Building a superpotential for the Gaussian-screened Coulomb potential in two dimensions, one function at a time

In the continuum in two dimensions, H = −½∇² + V(r) in atomic units, with V(r) = −e^(−0.0002r²)/r. Bound the lowest level E with m = 0 and with |m| = 2 by factorizing H. Errors are relative to the binding energy.

Bounds are rounded outwards (lower ones down, upper ones up). Errors come from the printed numbers, unless stated otherwise; those marked "under" are worst cases, rounded up.

For m = 0 and any φ(r), let A = d/dr − 1/(2r) + φ. On reduced radial functions H = ½A†A + L, where L = V + ½(φ′ + φ/r − φ²), so E ≥ inf L (Barta), as A†A ≥ 0. If the solution of Au = 0 has a finite norm and energy, it gives the upper bound ⟨L⟩. Maximizing inf L is a convex problem. Of 27 candidate terms, each step adds the one that does best and can be rounded and proved in interval arithmetic, with near ties going to the shorter formula. A few of the others, picked by rank, are compared with it, using unrounded and uncertified optima. The tables give each step's bounds, L at a few radii, and the time to round and prove the lower bound. Errors are measured from the middle of the node count's interval.

1. Alone, a constant leaves an error of 0.0050%. Using 1/(2 + r) instead would make it 4600 times as large, and using e^(−0.5r) instead would make it 5100 times as large. With φ = 2, L = 1/r − 2 − e^(−0.0002r²)/r ≥ −2, tightest at r = 0 and ∞. Here u = √r exp(−2r).
2. Adding 1/(2 + r) removes 39% of the error. That gain would be 98% as large with e^(−0.5r), 11% with 1/r and under 1% with r e^(−4r²). With φ = 1.99998 + 0.00009/(2 + r), L = 0.99999/r − 1.9999600002 − e^(−0.0002r²)/r + 0.000045/(r(2 + r)) − 0.0001799982/(2 + r) − 0.00004500405/(2 + r)² ≥ −1.999961, tightest at r ≈ 0.22 and ∞. Here u = √r (2 + r)^(−0.00009) exp(−1.99998r).

A validated node count gives −1.99990002 < E < −1.99990000.
step | lower | error | upper | error | L(0.03) | L(0.17) | L(0.42) | L(0.84) | L(2) | time
1 | −2 | 0.0050% | −1.999900007 | under 7×10⁻⁷% | −1.999994 | −1.999966 | −1.999916 | −1.999832 | −1.999600 | 6 ms
2 | −1.999961 | 0.0030% | −1.999900008 | under 7×10⁻⁷% | −1.999648 | −1.999955 | −1.999938 | −1.999854 | −1.999607 | 70 ms

For |m| = 2, L = V + ½(φ′ + 5φ/r − φ²).

1. Alone, a constant leaves an error of 1.9%. Using 1/(20 + r) instead would make it 5.4 times as large, and using e^(−0.05r) instead would make it 7.0 times as large. With φ = 0.4, L = 1/r − 0.08 − e^(−0.0002r²)/r ≥ −0.08, tightest at r = 0 and ∞. Here u = r^(5/2) exp(−0.4r).
2. Adding 1/(20 + r) removes 76% of the error. That gain would be 97% as large with e^(−0.05r). With φ = 0.397 + 0.15/(20 + r), L = 0.9925/r − 0.0788045 − e^(−0.0002r²)/r + 0.375/(r(20 + r)) − 0.05955/(20 + r) − 0.08625/(20 + r)² ≥ −0.07888, tightest at r ≈ 5.9. Here u = r^(5/2) (20 + r)^(−0.15) exp(−0.397r).
3. Adding r/√(400 + r²) removes 92% of the error. That gain would be 94% as large with r/(400 + r²). With φ = 0.354 + 0.96/(20 + r) + 0.0422r/√(400 + r²), L = 0.885/r − 0.062658 − e^(−0.0002r²)/r + 0.1266/√(400 + r²) − 0.0149388r/√(400 + r²) + 2.4/(r(20 + r)) − 0.33984/(20 + r) − 0.00089042r²/(400 + r²) − 0.040512r/((20 + r)√(400 + r²)) − 0.9408/(20 + r)² − 0.0211r²/(400 + r²)^(3/2) ≥ −0.078549, tightest at r ≈ 5.0 and 12.

A validated node count gives −0.0785205679 < E < −0.0785205678.
step | lower | error | upper | error | L(2) | L(4.4) | L(7) | L(10) | L(20) | time
1 | −0.08 | 1.9% | −0.0785130 | 0.0096% | −0.0796 | −0.0791 | −0.0786 | −0.0780 | −0.0762 | 6 ms
2 | −0.07888 | 0.46% | −0.0785179 | 0.0034% | −0.07652 | −0.07872 | −0.07882 | −0.07841 | −0.07641 | 40 ms
3 | −0.078549 | 0.036% | −0.078520538 | 0.000038% | −0.077994 | −0.078542 | −0.078534 | −0.078541 | −0.078270 | 80 ms

These factorizations alone put the excitation energy between 1.921351 and 1.921441.